Choosing moments to bound the energy of a seven-site cluster with 11 bonds in the attractive Hubbard model

The seven sites have one orbital each, and the 11 bonds are 1–2–…–7, 1–7, 2–4, 2–5, 4–7 and 5–7. The Hamiltonian is H = −t Σ hᵢⱼ + U Σ nᵢ↑nᵢ↓, where hᵢⱼ = Σσ (c†ᵢσ cⱼσ + h.c.) hops along a bond. Here t = −1 and U = −6, so energies are in units of |t|.

E₀ is the lowest energy of this finite lattice model with six electrons. Which of 12 families of constraints raise a lower bound on it most?

Bounds are rounded outwards (lower ones down, upper ones up), and in the table of candidates, shares between 1.5% and 2% are rounded down. Unless stated otherwise, gaps and percentages come from the printed numbers.

The one-electron levels are −2.219, −1.802, −0.610, −0.445, 0.436, 1.247 and 3.393, so six free electrons close a shell below a gap of 0.165, at a total of −9.26. With the interaction, the best determinant found gives E₀ ≤ −20.7721, and a Lanczos vector of spin 0 over 1225 determinants gives E₀ ≤ −21.7470. Their difference, 0.9749, serves as the correlation energy.

A ground state makes the matrix ⟨A†B⟩ positive semidefinite for A, B in any list of operators, and has ⟨A†(Σnᵢ − 6)⟩ = 0, so the least ⟨H⟩ under these conditions is a lower bound. The first list has 1, cᵢσ, nᵢ, nᵢ↑nᵢ↓, cᵢ↑cᵢ↓, the spins Sᵢ and their adjoints. Averaging over spin rotations and the symmetry (2↔7, 3↔6, 4↔5) leaves 89 unknown moments, and the bound is −27.2616, which up to rounding is the free value plus U for three pairs. No state has the optimal moments found. They make site 4 empty, single and double with probabilities p₀ = 0.520, p₁ = 0.000 and p₂ = 0.480, for which Cauchy–Schwarz limits √(⟨h₂₄⟩² + ⟨h₃₄⟩² + ⟨h₄₅⟩² + ⟨h₄₇⟩²) to √(8p₁)(√p₀ + √p₂) = 0.00, yet they have √(0.113² + 1.591² + 0.254² + 1.080²) = 1.94.

At site 2 the equations of motion are
  [c₂↑, H] = c₁↑ + c₃↑ + c₄↑ + c₅↑ − 6n₂↓c₂↑,
  [n₂↓c₂↑, H] = −6n₂↓c₂↑ + (n₂↓c₁↑ − S⁻₂c₁↓ + c†₁↓c₂↑c₂↓) + (n₂↓c₃↑ − S⁻₂c₃↓ + c†₃↓c₂↑c₂↓) + (n₂↓c₄↑ − S⁻₂c₄↓ + c†₄↓c₂↑c₂↓) + (n₂↓c₅↑ − S⁻₂c₅↓ + c†₅↓c₂↑c₂↓).
They suggest some of these 12 candidates, each taken together with adjoints, spin-rotated images and i ↔ j:
- Hubbard operators: nᵢ↓cᵢ↑ on the 7 sites
- bond hops: c†ᵢσ cⱼσ′ on the 11 bonds
- bond pairs: cᵢσ cⱼσ′ on the 11 bonds
- spin-dressed electrons: Sᶻᵢcⱼ↑ + S⁻ᵢcⱼ↓ on the 11 bonds
- charge-dressed electrons: nᵢcⱼ↑ on the 11 bonds
- pair-dressed holes: c†ⱼ↓cᵢ↑cᵢ↓ on the 11 bonds
- exchange operators: Sᵢ·Sⱼ on the 11 bonds
- assisted hops: Σσ (nᵢ,−σ − ½)c†ᵢσ cⱼσ on the 11 bonds
- distant spin dressings: Sᶻᵢcₖ↑ + S⁻ᵢcₖ↓ on the 9 pairs i, k two bonds apart
- distant pair dressings: c†ₖ↓cᵢ↑cᵢ↓ on the 9 pairs i, k two bonds apart
- two-site density matrices: ρ ⪰ 0 on the 11 bonds
- three-site density matrices: ρ ⪰ 0 on the 19 connected triples

Each round tries every candidate left. The table gives the share of the remaining gap that it closes, and the best is kept. A row ends when its family is kept. We stop after six rounds. Figures for sets whose bounds aren't printed use unrounded values.

candidate | round 1 | round 2 | round 3 | round 4 | round 5 | round 6
Hubbard operators | 83%
bond hops | 76% | 6% | 15% | 10% | 1.5% | 3%
bond pairs | 0% | 0% | <0.1% | 1% | 0% | 0%
spin-dressed electrons | 56% | 16% | 18% | 20% | 18% | 17%
charge-dressed electrons | 0% | 45% | 29% | 48%
pair-dressed holes | 0% | 24% | 33%
exchange operators | 0% | 0% | 2% | 0.3% | <0.1% | 0%
assisted hops | 56% | 2% | 11% | 6% | 0.2% | 0.1%
distant spin dressings | 14% | 7% | 5% | 10% | 9% | 10%
distant pair dressings | 0% | 7% | 6% | 10% | 23%
two-site density matrices | 39% | 0.4% | 0% | 0% | 0% | 0%
three-site density matrices | 77% | 45%

round | added | moments | largest block | seconds for the kept set | E₀ ≥ | gap/correlation energy
1 | Hubbard operators | 122 | 8 | 0.04 | −22.6684 | 95%
2 | three-site density matrices | 776 | 8 | 0.4 | −22.2518 | 52%
3 | pair-dressed holes | 862 | 19 | 0.8 | −22.0858 | 35%
4 | charge-dressed electrons | 1044 | 30 | 1.0 | −21.9230 | 18%
5 | distant pair dressings | 1342 | 39 | 2.6 | −21.8819 | 14%
6 | spin-dressed electrons | 1699 | 50 | 3.4 | −21.8592 | 12%

The charge-dressed electrons work together with the Hubbard operators: they raise the bound by under 0.001 in round 1, but by 0.415 in round 2. Once the Hubbard operators are in, the gain from three-site density matrices falls from 4.243 to 0.4166. Leaving one family out of the final set multiplies its gap by 6.3 (Hubbard operators), 1.09 (three-site density matrices), 1.90 (pair-dressed holes), 2.1 (charge-dressed electrons), 1.29 (distant pair dressings) and 1.20 (spin-dressed electrons).

Here are some uncertified moments of the optima found, beside the symmetry-averaged trial state's. Spin correlations are left out where the energy needn't fix them yet.

moment | round 1 | round 2 | round 6 | trial state
⟨n₁⟩ | 0.393 | 0.388 | 0.340 | 0.302
⟨n₂⟩ | 1.016 | 1.046 | 1.091 | 1.161
⟨n₃⟩ | 0.720 | 0.670 | 0.650 | 0.595
⟨n₄⟩ | 1.067 | 1.091 | 1.090 | 1.093
⟨n₁↑n₁↓⟩ | 0.151 | 0.140 | 0.124 | 0.107
⟨n₂↑n₂↓⟩ | 0.432 | 0.445 | 0.467 | 0.502
⟨n₃↑n₃↓⟩ | 0.318 | 0.284 | 0.277 | 0.251
⟨n₄↑n₄↓⟩ | 0.460 | 0.470 | 0.465 | 0.466
⟨h₁₂⟩ | −0.650 | −0.680 | −0.610 | −0.587
⟨h₂₃⟩ | −0.701 | −0.667 | −0.638 | −0.642
⟨h₂₄⟩ | −0.601 | −0.507 | −0.531 | −0.539
⟨h₂₅⟩ | −0.623 | −0.645 | −0.574 | −0.542
⟨h₃₄⟩ | −0.710 | −0.680 | −0.625 | −0.582
⟨S₁·S₂⟩ | – | −0.034 | −0.028 | −0.027
⟨S₂·S₃⟩ | – | −0.036 | −0.031 | −0.031
⟨S₂·S₄⟩ | – | −0.027 | −0.024 | −0.025
⟨S₂·S₅⟩ | – | −0.031 | −0.025 | −0.024

The mean occupations per one-electron orbital, each rounded on its own, are:

level | round 1 | round 2 | round 6 | trial state
−2.219 | 1.714 | 1.724 | 1.668 | 1.655
−1.802 | 1.670 | 1.685 | 1.631 | 1.599
−0.610 | 0.959 | 0.922 | 0.862 | 0.800
−0.445 | 1.079 | 1.050 | 1.127 | 1.210
0.436 | 0.273 | 0.237 | 0.242 | 0.234
1.247 | 0.239 | 0.250 | 0.301 | 0.327
3.393 | 0.066 | 0.133 | 0.170 | 0.175

With the multipliers checked in interval arithmetic, the families kept give −21.8592 ≤ E₀ ≤ −21.7470. For other values of U, here is the bracket with the first list and Hubbard operators, and the share of it that one more family closes.

U | −8 | −2 | 1 | 2 | 4 | 8 | 16
E₀ ≤ | −26.997 | −12.602 | −8.021 | −7.094 | −5.774 | −4.528 | −3.798
E₀ ≥ | −27.931 | −13.107 | −8.371 | −7.763 | −6.966 | −6.201 | −5.654
bond hops | 5% | 11% | 14% | 12% | 10% | 9% | 8%
bond pairs | 0% | 0% | 0% | 0% | 0% | 0% | 0%
spin-dressed electrons | 14% | 25% | 56% | 56% | 57% | 60% | 64%
charge-dressed electrons | 50% | 33% | 16% | 14% | 15% | 21% | 33%
pair-dressed holes | 25% | 18% | 9% | 7% | 6% | 4% | 2%
exchange operators | 0% | 0% | 0% | 0% | 0% | 0% | 0%
assisted hops | 6% | 0% | 0% | 1% | 7% | 22% | 43%
distant spin dressings | 5% | 22% | 34% | 30% | 26% | 19% | 16%
distant pair dressings | 5% | 13% | 12% | 7% | 5% | 3% | 2%
two-site density matrices | 2% | 0% | 1% | 2% | 9% | 23% | 44%
three-site density matrices | 49% | 33% | 37% | 38% | 42% | 51% | 63%